An exciton in a square quantum well

An electron and a hole with m_h/m_e = 1.5 lie between hard walls at z = 0 and 1.5. With p their relative momentum in the plane and r their distance, H = ½p² − 0.3∂²/∂z_e² − 0.2∂²/∂z_h² − 1/r, in effective atomic units. In the continuum, enclose E, the lowest level with L_z = 0 that is even about the midplane, measured from (2/9)π².

Bounds are rounded outwards (lower ones down, upper ones up), with the costs Δ rounded down, and θ and the lowest K up. Percentages come from the printed bounds, and the one after “at most” is rounded up.

With ρ the distance in the plane, 1/r ≤ 1/ρ gives the two-dimensional level n = 1/2, E ≥ −2.

Subband n is sin(nπz/1.5). The next six pairs of electron and hole subbands of even parity, (2, 2), (1, 3), (3, 1), (2, 4), (3, 3) and (1, 5), cost 3, 16/5, 24/5, 39/5, 8 and 48/5 times (2/9)π² more than the lowest, or at least Δ = 6.57, 7.01, 10.5, 17.1, 17.5 and 21. Hydrogen's ground state gives ⟨1/r⟩ ≤ √(2⟨K⟩) for the whole kinetic energy K. The ratio of that bound to K's excess over the threshold falls as K grows. So in the higher subbands it is greatest at their lowest K, about 8.78, where it's √17.56/6.57 ≤ θ = 0.64. So 0.36Δ is left after the attraction. Let V(ρ) be the elements of 1/r from the lowest subband, with V₁ the diagonal one. Keeping that subband alone, the planar well of depth V₁ bounds E from above. Completing a square with each higher subband's remaining cost gives the deeper well W = V₁ + ΣV²/(0.36Δ), which bounds it from below. The table shows three of the V. Its W sums five, unrounded, and charges the rest of the variance to the sixth Δ.
ρ | 1/ρ | V₁ | V to (2, 2) | V to (1, 3) | V to (3, 1) | variance of 1/r | W | 0.65/ρ + 0.43
0.06 | 16.7 | 5.35 | 2.1 | −1.1 | −1.1 | 18 | 9.64 | 11.3
0.09 | 11.1 | 4.56 | 1.6 | −0.86 | −0.86 | 8.7 | 6.84 | 7.65
0.1 | 10.0 | 4.36 | 1.5 | −0.80 | −0.80 | 7.1 | 6.26 | 6.93
0.2 | 5.00 | 3.09 | 0.81 | −0.44 | −0.44 | 1.5 | 3.56 | 3.68
0.3 | 3.33 | 2.42 | 0.49 | −0.27 | −0.27 | 0.47 | 2.58 | 2.60
0.5 | 2.00 | 1.68 | 0.22 | −0.12 | −0.12 | 0.084 | 1.71 | 1.73
0.7 | 1.43 | 1.28 | 0.11 | −0.064 | −0.064 | 0.022 | 1.29 | 1.36
1 | 1.00 | 0.942 | 0.050 | −0.029 | −0.029 | 0.0042 | 0.943 | 1.08
2 | 0.500 | 0.491 | 0.0081 | −0.0047 | −0.0047 | 1.1e-4 | 0.491 | 0.755
The last column is proved to exceed W, so E ≥ −0.43 − 0.65²/(2·0.5²) ≥ −1.275. The mean squared separation along z is 2.25·(1/6 − 1/π²) ≈ 0.147, so far out V₁ ≈ 1/ρ − 0.0735/ρ³.

Fine staircases put V₁'s level between −0.905 and −0.898, so E ≤ −0.898. All the V² add up to the variance of 1/r in the lowest subband, so W's sum can stop after a few terms, with the remainder charged to the next Δ:
terms | next Δ | lower | gap/binding | seconds
0 | 6.57 | −1.388 | 55% | 0.7
1 | 7.01 | −1.352 | 51% | 0.6
2 | 10.5 | −1.211 | 35% | 0.7
3 | 17.1 | −1.132 | 26% | 0.7
5 | 21 | −1.115 | 24% | 0.8
So one subband misses at most 25% of the binding energy, which is taken at the upper bound. The staircases' own error is 3.2% of the last gap.

The one-subband state has ⟨ρ⟩ ≈ 0.904 and ⟨V₁⟩ ≈ 1.42, and ⟨V²⟩/Δ is 0.17/6.57 ≈ 0.026 for (2, 2), 0.050/7.01 ≈ 0.0071 for (1, 3), 0.050/10.5 ≈ 0.0048 for (3, 1), 0.019/17.1 ≈ 0.0011 for (2, 4) and 0.076/17.5 ≈ 0.0043 for (3, 3) (uncertified).

Scaling the width, with each E measured from its own subband:
width | θ | lower | upper | gap/binding
0.45 | 0.2 | −1.3694 | −1.3504 | 1.4%
0.9 | 0.39 | −1.1524 | −1.0930 | 5.4%
1.2 | 0.52 | −1.096 | −0.982 | 12%
1.5 | 0.64 | −1.115 | −0.898 | 24%
1.8 | over 0.75 | not tried | – | –